Cutting benzo[ghi]perylene into fragments: lower bounds in the Hubbard model

The molecule is C₂₂H₁₂, with the SMILES c1cc2ccc3ccc4ccc5cccc6c(c1)c2c3c4c56. Its 22 carbons, numbered in that order, have one π orbital each, and the 27 bonds are 1–2–…–18, 19–20–21–22, 1–18, 3–19, 6–20, 9–21, 12–22, 16–22 and 17–19. The Hamiltonian is H = −t Σ hᵢⱼ + U Σ nᵢ↑nᵢ↓, where hᵢⱼ = Σσ (c†ᵢσ cⱼσ + h.c.) hops along a bond. Here t = 1 and U = 6, so energies are in units of t.

We bound E₀, the lowest energy of this finite lattice model with 22 π electrons, using interacting pieces of at most six atoms.

Bounds are rounded outwards (lower ones down, upper ones up). Gaps and percentages come from the printed numbers.

From above, the best determinant found, which breaks spin symmetry with |n↑ − n↓| up to 0.89, gives −8.639 and a matrix-product state of bond dimension 300 gives E₀ ≤ −10.827, with a hopping energy of −20.1. For a lower bound, put xᵢ = nᵢ − 1 and qᵢ = xᵢ²/2. Since Σxᵢ = 0, the on-site terms equal 6Σqᵢ. If H is cut into pieces, E₀ is at least the sum of their lowest eigenvalues, each taken over all electron numbers N and spins S (Anderson's bound).

Start with the stars (an atom and its neighbours). Each term is shared equally among those of the 22 pieces that contain it. Like pieces share a row.

piece | how many | N, S | energy ≥
−(1/2)(h₁₂ + h₂₃) + 2(q₁ + q₂) + (3/2)q₃ | 10 | 3, 1/2 | −0.6500
−(1/2)(h₁₂ + h₁,₁₈) + 2(q₁ + q₂ + q₁₈) | 2 | 3, 1/2 | −0.6181
−(1/2)(h₂₃ + h₃₄ + h₃,₁₉) + 2(q₂ + q₄) + (3/2)(q₃ + q₁₉) | 4 | 4, 1 | −0.9086
−(1/2)(h₃,₁₉ + h₁₇,₁₉ + h₁₉,₂₀) + (3/2)(q₃ + q₁₇ + q₁₉ + q₂₀) | 4 | 4, 1 | −0.9691
−(1/2)(h₁₅,₁₆ + h₁₆,₁₇ + h₁₆,₂₂) + 2q₁₅ + (3/2)(q₁₆ + q₁₇ + q₂₂) | 2 | 4, 1 | −0.9391

So E₀ ≥ −10×0.6500 − 2×0.6181 − 4×0.9086 − 4×0.9691 − 2×0.9391 = −17.1252. The pieces' ground states disagree: ⟨h₁₅,₁₆⟩ is 0.88 in {15, 16, 17, 22} but 1.17 in {14, 15, 16} (the symmetry-averaged trial state has 0.80), and ⟨q₁₉⟩ is 0.067 in {6, 19, 20, 21} but 0.152 in {3, 17, 19, 20} (the trial state has 0.082). Moving a little of a term to the piece where it contributes the higher energy raises the sum.

The next table tunes the shares, then adds a free-electron piece that spans the whole graph (its minimum is −Σ|one-electron levels|), and then lets overlapping pieces trade terms Sᵢ·Sⱼ, xᵢxⱼ and longer hops that cancel in the sum.

pieces | how many | atoms in each | equal | tuned | free piece | trades | gap/hopping energy | seconds
bonds | 27 | 2 | −30.45 | −30.29 | −24.39 | −24.39 | 67% | 2.7
stars | 22 | 3–4 | −17.13 | −14.04 | −14.04 | −13.90 | 15% | 5.6
connected triples | 42 | 3 | −19.42 | −17.03 | −17.01 | −16.98 | 31% | 9.2
hexagons | 6 | 6 | −14.65 | −14.43 | −14.43 | −14.42 | 18% | 15
connected sets of four | 77 | 4 | −18.96 | −13.62 | −13.62 | −13.22 | 12% | 61
bonds with all their neighbours | 27 | 4–6 | −16.45 | −12.95 | −12.95 | −12.56 | 8.6% | 84

For the bonds with all their neighbours, the three steps remove 62%, 0% and 7% of the equal shares' gap. The stars end above the hexagons, although the latter have up to six atoms.

Here is a whole certificate on the stars, with the shares from the column “tuned” rounded. Copies are images under the twofold symmetry of H. A piece's slack is its mean in the symmetry-averaged trial state less its bound.

piece | copies | N, S | energy ≥ | slack
−0.4h₁₂ − 0.3h₂₃ + 0.5q₁ + 4q₂ − 0.1q₃ | 2 | 2, 0 or 4, 0 | −0.384 | 0.096
−0.6(h₁₂ + h₁,₁₈) + 4.9q₁ + 0.9q₂ + 0.7q₁₈ | 2 | 3, 1/2 | −0.703 | 0.128
−0.4h₁,₁₈ − 0.3h₁₇,₁₈ + 0.6q₁ − 0.1q₁₇ + 4.1q₁₈ | 2 | 2, 0 or 4, 0 | −0.369 | 0.098
−0.7h₂₃ − 0.6h₃₄ − 0.5h₃,₁₉ + 1.1q₂ + 6.1q₃ + 0.7q₄ − 0.1q₁₉ | 2 | 4, 1 | −0.898 | 0.212
−0.4h₃₄ − 0.5h₄₅ − 0.1q₃ + 4.3q₄ + q₅ | 2 | 3, 1/2 | −0.499 | 0.093
−0.5(h₃,₁₉ + h₁₇,₁₉ + h₁₉,₂₀) + 0.1q₃ + 0.2q₁₇ + 5.6q₁₉ + 0.3q₂₀ | 2 | 4, 1 | −0.763 | 0.206
−0.5h₄₅ − 0.4h₅₆ + q₄ + 4.2q₅ − 0.1q₆ | 2 | 3, 1/2 | −0.507 | 0.094
−0.6(h₅₆ + h₆₇) − 0.5h₆,₂₀ + 0.8(q₅ + q₇) + 6.1q₆ − 0.1q₂₀ | 2 | 4, 1 | −0.821 | 0.205
−0.4h₆₇ − 0.5h₇₈ − 0.1q₆ + 4.2q₇ + q₈ | 2 | 3, 1/2 | −0.507 | 0.096
−0.5(h₆,₂₀ + h₁₉,₂₀ + h₂₀,₂₁) + 0.1q₆ + 0.3(q₁₉ + q₂₁) + 5.5q₂₀ | 2 | 4, 1 | −0.763 | 0.213
−0.7h₁₅,₁₆ − 0.5(h₁₆,₁₇ + h₁₆,₂₂) + 1.2q₁₅ + 6q₁₆ − 0.1q₁₇ + 0.2q₂₂ | 2 | 3, 1/2 or 5, 1/2 | −0.857 | 0.215

So E₀ ≥ −2×0.384 − 2×0.703 − 2×0.369 − 2×0.898 − 2×0.499 − 2×0.763 − 2×0.507 − 2×0.821 − 2×0.507 − 2×0.763 − 2×0.857 = −14.142. The slacks of all copies add up to 3.312, which is this certificate's gap up to rounding, and 13% of that lies in the piece on {15, 16, 17, 22} and its image. The best entry in the table of all the cuts gives −12.56 ≤ E₀ ≤ −10.827.